Heat-bath dynamics of the paths of a 3-state Markov chain

A doubly infinite sequence of the letters a, b, c is a stationary Markov chain, whose transition matrix is [[4,2,0], [2,2,2], [1,2,3]]/6. At rate 1 each site is redrawn given all the others. Bound the generator's gap Δ in equilibrium.

All bounds are rounded outwards (lower ones down, upper ones up). The percentage width comes from the printed bounds, as does the percentage after “at least”, which is rounded down.

Minus the generator is H = Σhᵢ, with projectors hᵢ = 1 − (conditional average over site i). In each context, with a dot for that site, the odds of a:b:c are
4:1:0 in a·a
2:1:0 in a·b
4:2:1 in b·a
1:1:1 in b·b
0:2:3 in b·c
4:4:3 in c·a
1:2:3 in c·b
0:4:9 in c·c
Elsewhere its value is forced.
The moves connect all fillings of 2 or more sites, so only constants are invariant.

Path coupling gives Δ ≥ κ if a one-site difference between two copies always heals faster, by κ, than it spreads. The same update rule extends to forbidden configurations, so the copies may pass through those. The difference heals at rate 1, and spreads at the total variation by which it shifts a neighbour's law. When the site beyond is a, b, c, that is:
difference | left | right | worst total
a/b | 2/15, 5/21, 5/22 | 8/35, 1/3, 3/5 | 88/105
a/c | 4/5, 4/7, 60/143 | 24/55, 1/2, 9/13 | 97/65
b/c | 2/3, 1/3, 5/26 | 16/77, 1/6, 6/65 | 202/231
So κ = 1 − 97/65 = −32/65, which fails.

On 2 free sites (in parentheses) between fixed ones, the slowest blocks of H are
a(aa,ab,ba,bb,bc)b: [[8,−5,−3,0,0], [−10,15,0,−5,0], [−12,0,22,−5,−5], [0,−10,−5,20,−5], [0,0,−5,−5,10]]/15, characteristic polynomial x(x − 1)(x − 2)(15x² − 30x + 11), eigenvalues 0, (15 − 2√15)/15, 1, (15 + 2√15)/15, 2
a(ab,bb,bc)c: [[5,−5,0], [−10,19,−9], [0,−6,6]]/15, characteristic polynomial x(5x² − 10x + 3), eigenvalues 0, (5 − √10)/5, (5 + √10)/5
b(aa,ab,ba,bb,bc,ca,cb,cc)b: [[160,−70,−60,0,0,−30,0,0], [−140,280,0,−70,0,0,−70,0], [−120,0,290,−70,−70,−30,0,0], [0,−70,−70,280,−70,0,−70,0], [0,0,−70,−70,266,0,0,−126], [−120,0,−60,0,0,355,−70,−105], [0,−70,0,−70,0,−35,280,−105], [0,0,0,0,−84,−35,−70,189]]/210, characteristic polynomial x(x − 1)²(x − 2)³(15x² − 30x + 11), eigenvalues 0, (15 − 2√15)/15, 1 (×2), (15 + 2√15)/15, 2 (×3)

A short certificate, checked exactly, is M = {h₁,h₂} + ΣᵢΣ_P aᵢ(P) Pᵢ ≥ 0, where h = ΣP, with one projector P for each context:
context | a₁, a₂ | 1 − Σa
a·a, a·b | 0.6, 0.31 | 0.09
b·a | 0.62, 0.29 | 0.09
b·b | 0.42, 0.49 | 0.09
b·c | 0.2, 0.71 | 0.09
c·a | 0.5, 0.41 | 0.09
c·b | 0.22, 0.69 | 0.09
c·c | 0.4, 0.51 | 0.09
The anticommutators have total weight 1 at distance 1, as in H², and farther terms commute and have products ≥ 0. So the translates of M add up to at most H² − 0.09H, and Δ ≥ 0.09.

The transfer matrix on a, b, c is [[4,2,0], [2,2,2], [1,2,3]]/6. From x(2x − 1)(x − 1) = 0 its top eigenvalue is 1, with left vector (4, 3, 2) and right (1, 1, 1). So P(aa) = 8/27, P(ab) = 4/27, P(ba) = 1/9, P(bb) = 1/9, P(bc) = 1/9, P(ca) = 1/27, P(cb) = 2/27, P(cc) = 1/9.

Upper bounds. A test function Σₓe^(ikx)uₓ gives Δ ≤ f/S, its Dirichlet form over its variance, per site. Below, [w] is 1 where the string w occurs and 0 elsewhere. For u = [a] − [c] at k = 0, f sums probability × rate × |change|² over one direction of each move that contributes: (c→b)b 2/27 × 1/3 × 1; a(b→a)a 4/81 × 4/5 × 1; a(b→a)b 4/81 × 2/3 × 1; b(b→a)a 1/27 × 4/7 × 1; b(b→a)b 1/27 × 1/3 × 1; b(c→a)a 1/54 × 4/7 × 4; b(c→a)b 1/27 × 1/3 × 4; b(c→b)a 1/54 × 2/7 × 1; b(c→b)c 1/18 × 2/5 × 1; c(b→a)a 2/81 × 4/11 × 1; c(b→a)b 2/81 × 1/6 × 1; c(c→a)a 1/54 × 4/11 × 4; c(c→a)b 1/27 × 1/6 × 4; c(c→b)a 1/54 × 4/11 × 1; c(c→b)c 1/18 × 4/13 × 1. S is the Fourier sum of the covariances at all distances. The best few distinct bounds from each length of string, with k the best multiple of π/2 or π/3 for each u:
u | mean | covariance at distance 0, 1, … | k | S | f | Δ ≤
[a] | 4/9 | 20/81, 8/81, 4/81 | 0 | 52/81 | 0.155 | 0.242
[c] | 2/9 | 14/81, 5/81, 5/162 | 0 | 34/81 | 0.112 | 0.267
[a] − [b] | 1/9 | 62/81, 11/81, 11/162 | 0 | 106/81 | 0.588 | 0.450
[a] − [c] | 2/9 | 50/81, 26/81, 13/81 | 0 | 154/81 | 0.338 | 0.178
[aa] | 8/27 | 152/729, 80/729, 32/729 | 0 | 440/729 | 0.238 | 0.395
[cc] | 1/9 | 8/81, 7/162, 5/324 | 0 | 20/81 | 0.1226 | 0.497
[aaa] | 16/81 | 1040/6561, 608/6561, 320/6561 | 0 | 1136/2187 | 0.28623 | 0.552
[ccc] | 1/18 | 17/324, 2/81, 7/648 | 0 | 5/36 | 0.104 | 0.749
Optimizing u on 2, 3, 4, 5, 6 sites (5, 13, 34, 89, 233 parameters, 0.3 s) gives Δ ≤ 0.1774, 0.1752, 0.1750, 0.1749, 0.1749 at k = 0.

Lower bounds. Let εₘ be the least nonzero level of m consecutive terms with the worst fixed boundary. Terms more than 1 apart commute, so their products are ≥ 0, and ‖h‖ ≤ 1. Squaring the block and adding its translates, as Knabe did, then gives Δ ≥ (mεₘ − 1)/(m − 1). Gosset and Mozgunov's weights j(m + 1 − j) on the terms give (28/27)(ε₆ − 3/28) at m = 6. More flexibly, a semidefinite program makes Σᵢⱼhᵢhⱼ/(m − |i − j|) − γΣhᵢ/m + Y⊗1 − 1⊗Y ≥ 0 on the block, where Y acts on the excited states of m − 1 terms, within each class of strings that they connect. Over all translates Y cancels and only distant products are missing, so H² ≥ γH and Δ ≥ γ.
m | largest matrix | εₘ ≥ | that boundary | Knabe | Gosset–Mozgunov | unknowns in Y | γ | seconds
2 | 8 | 0.3675 | a…c | none | none | 16 | 0.107 | 0.04
3 | 21 | 0.3112 | a…c | none | 7/450 | 155 | 0.161 | 0.07
4 | 55 | 0.2705 | a…c | 0.0273 | 0.0839 | 1180 | 0.1713 | 0.8
5 | 144 | 0.2439 | a…c | 0.0548 | 0.110 | 8394 | 0.1738 | 98
6 | 377 | 0.2260 | b…c | 0.0712 | 0.123 | – | not run | 0.3

What mattered at m = 4. Each version of that inequality is limited by a worst block state (uncertified), whose products at distance 0, 1, … add up to about the best γ, in units of its energy. With Y = 0 it has 13, 36, 37, 14% of its energy on successive terms, whereas Y forces equal shares.
version | % of its energy in the leading contexts | products by distance | γ
Y = 0 | b·b: 29, a·b: 24, b·c: 21, a·a: 10, the rest: 16 | 1.0000, −0.9751, 0.0042, ≈0 | 0.0291
no products beyond distance 1 | b·b: 25, b·a: 20, c·b: 16, c·a: 14, the rest: 25 | 1.000, −0.854 | 0.145
full | b·b: 24, b·a: 19, c·a: 15, c·b: 14, the rest: 28 | 1.000, −0.836, 0.007, 0.001 | 0.1713

So 0.1738 ≤ Δ ≤ 0.1749, a width of 0.63% of the upper bound. The level ε₆ exceeds Δ by at least 29%.